Relaxation of a shock in a biased exclusion process with up to 4 particles a site

A particle hops from a site with a to a neighbour with b at rate u(a)v(b) times 4/5 to the right and 1/5 to the left, where u(1…4) = 1, 1, 1, 1 and v(0…3) = 1, 1, 1, 1. Detailed balance makes minus the generator similar to a symmetric H = Σhᵢ on the infinite chain. Bound Δ, the infimum of its positive spectrum over finite changes to the empty chain, the full chain and the kink that is empty on the left and full on the right.

All bounds are rounded outwards (lower ones down, upper ones up). The percentage width comes from the printed bounds, as does the percentage after “more than”, which is rounded up.

By occupations, minus the generator has these nonzero blocks on one bond:
01 10 (and 1 more with this spectrum): [[1,−1], [−4,4]]/5, eigenvalues 0, 1
02 11 20 (and 1 more with this spectrum): [[1,−1,0], [−4,5,−1], [0,−4,4]]/5, eigenvalues 0, 3/5, 7/5
03 12 21 30 (and 1 more with this spectrum): [[1,−1,0,0], [−4,5,−1,0], [0,−4,5,−1], [0,0,−4,4]]/5, characteristic polynomial x(x − 1)(25x² − 50x + 17), eigenvalues 0, (5 − 2√2)/5, 1, (5 + 2√2)/5
04 13 22 31 40: [[1,−1,0,0,0], [−4,5,−1,0,0], [0,−4,5,−1,0], [0,0,−4,5,−1], [0,0,0,−4,4]]/5, characteristic polynomial x(25x² − 40x + 11)(25x² − 60x + 31), eigenvalues 0, (4 − √5)/5, (6 − √5)/5, (4 + √5)/5, (6 + √5)/5
The largest eigenvalue of any block is at most 17/10. The slowest blocks on two bonds are
002 011 020 101 110 200 (and 1 more with this spectrum): [[1,−1,0,0,0,0], [−4,6,−1,−1,0,0], [0,−4,5,0,−1,0], [0,−4,0,5,−1,0], [0,0,−4,−4,9,−1], [0,0,0,0,−4,4]]/5, characteristic polynomial x(x − 1)(25x² − 50x + 17)(25x² − 75x + 42), eigenvalues 0, (5 − 2√2)/5, (15 − √57)/10, 1, (5 + 2√2)/5, …
3 particles (and 1 more with this spectrum): characteristic polynomial x(25x² − 40x + 11)(25x² − 60x + 31)(25x² − 75x + 46)(25x³ − 125x² + 180x − 68), eigenvalues 0, (4 − √5)/5, 0.593, (6 − √5)/5, (15 − √41)/10, …
4 particles (and 1 more with this spectrum): eigenvalues 0, (5 − 2√3)/5, 0.512, 3/5, 0.722, …
5 particles (and 1 more with this spectrum): eigenvalues 0, 0.368, 0.518, 0.651, 0.714, …
6 particles: eigenvalues 0, 0.402, 0.560, 0.617, 0.674, …

Upper bounds. A lone particle or hole has the band w(1 − (4/5)cos k), with w = 1, so Δ ≤ 1/5. A kink's sector has exactly one zero mode, so by min–max the second level of any truncation is at least Δ. The configurations …0044…, …001344…, …0010344…, …002244…, …0014344… give [[1,−1,0,0,0], [−4,7,−1,−1,−1], [0,−4,7,0,0], [0,−4,0,7,0], [0,−4,0,0,7]]/5, whose lowest level is about 0.0409 and whose second is at most 0.824. A droplet, a few particles in the empty chain or holes in the full one, has no zero mode, so its first level counts. It is taken up to translation, at k = 0. Keeping more and more configurations, and leaving out sectors that repeat a last bound:
sector of | configurations kept | Δ ≤ | seconds, including any abandoned larger truncations
…0044… | 5, 23, 226 | 0.824, 0.379, 0.221 | 0.7
…00144… | 7, 29, 272 | 0.816, 0.437, 0.263 | 0.7
…00244… | 8, 32, 290 | 0.772, 0.441, 0.277 | 0.7
…00200… | 3, 5, 9, 15, 31 | 0.443, 0.382, 0.363, 0.361, 0.361 | 0.06
…00300… | 6, 15, 45, 120, 496 | 0.549, 0.485, 0.468, 0.467, 0.467 | 1
…00400… | 7, 22, 95, 372 | 0.636, 0.558, 0.532, 0.530 | 0.9
…004100… | 12, 45, 238 | 0.826, 0.625, 0.596 | 1
…440344… | 12, 45, 238 | 0.711, 0.621, 0.596 | 1

Lower bounds. Let εₘ be the least nonzero level of m consecutive terms with open ends. Terms more than 1 apart commute, so their products are ≥ 0, and ‖h‖ ≤ 1.7. Squaring the block and adding its translates, as Knabe did, then gives Δ ≥ (mεₘ − 1.7)/(m − 1), which no length below makes positive. More flexibly, a semidefinite program makes Σᵢⱼhᵢhⱼ/(m − |i − j|) − γΣhᵢ/m + Y⊗1 − 1⊗Y ≥ 0 on the block, where Y acts on the excited states of m − 1 terms, within each class of strings that they connect. Over all translates Y cancels and only distant products are missing, so H² ≥ γH and Δ ≥ γ.
m | largest matrix | εₘ ≥ | particles in it | unknowns in Y | γ | seconds
2 | 19 | 0.3071 | 4 | 30 | 0.172 | 0.1
3 | 85 | 0.2698 | 8 | 813 | 0.188 | 1
4 | 381 | 0.2497 | 8 | – | not run | 0.6

What mattered at m = 3. Each version of that inequality is limited by a worst block state (uncertified), whose products at distance 0, 1, … add up to about the best γ, in units of its energy. With Y = 0 it has 29, 42, 29% of its energy on successive terms (averaged over degenerate states), whereas Y forces equal shares.
version | % of its energy in the leading parts of h, by particles n on the bond | products by distance | γ
Y = 0 | n = 4: 38, n = 1: 21, n = 7: 21, n = 2: 7, the rest: 13 | 0.737, −0.635, ≈0 | 0.101
no products beyond distance 1 | n = 4: 31, n = 1: 28, n = 7: 28, n = 2: 4, the rest: 9 | 0.801, −0.625 | 0.176
full | n = 1: 31, n = 7: 31, n = 4: 25, n = 2: 4, the rest: 9 | 0.822, −0.637, 0.004 | 0.188

So 0.188 ≤ Δ ≤ 1/5, a width of 6.0% of the upper bound. No kink or droplet has a positive level more than 6.0% below the lower of the lone particle's and hole's bands.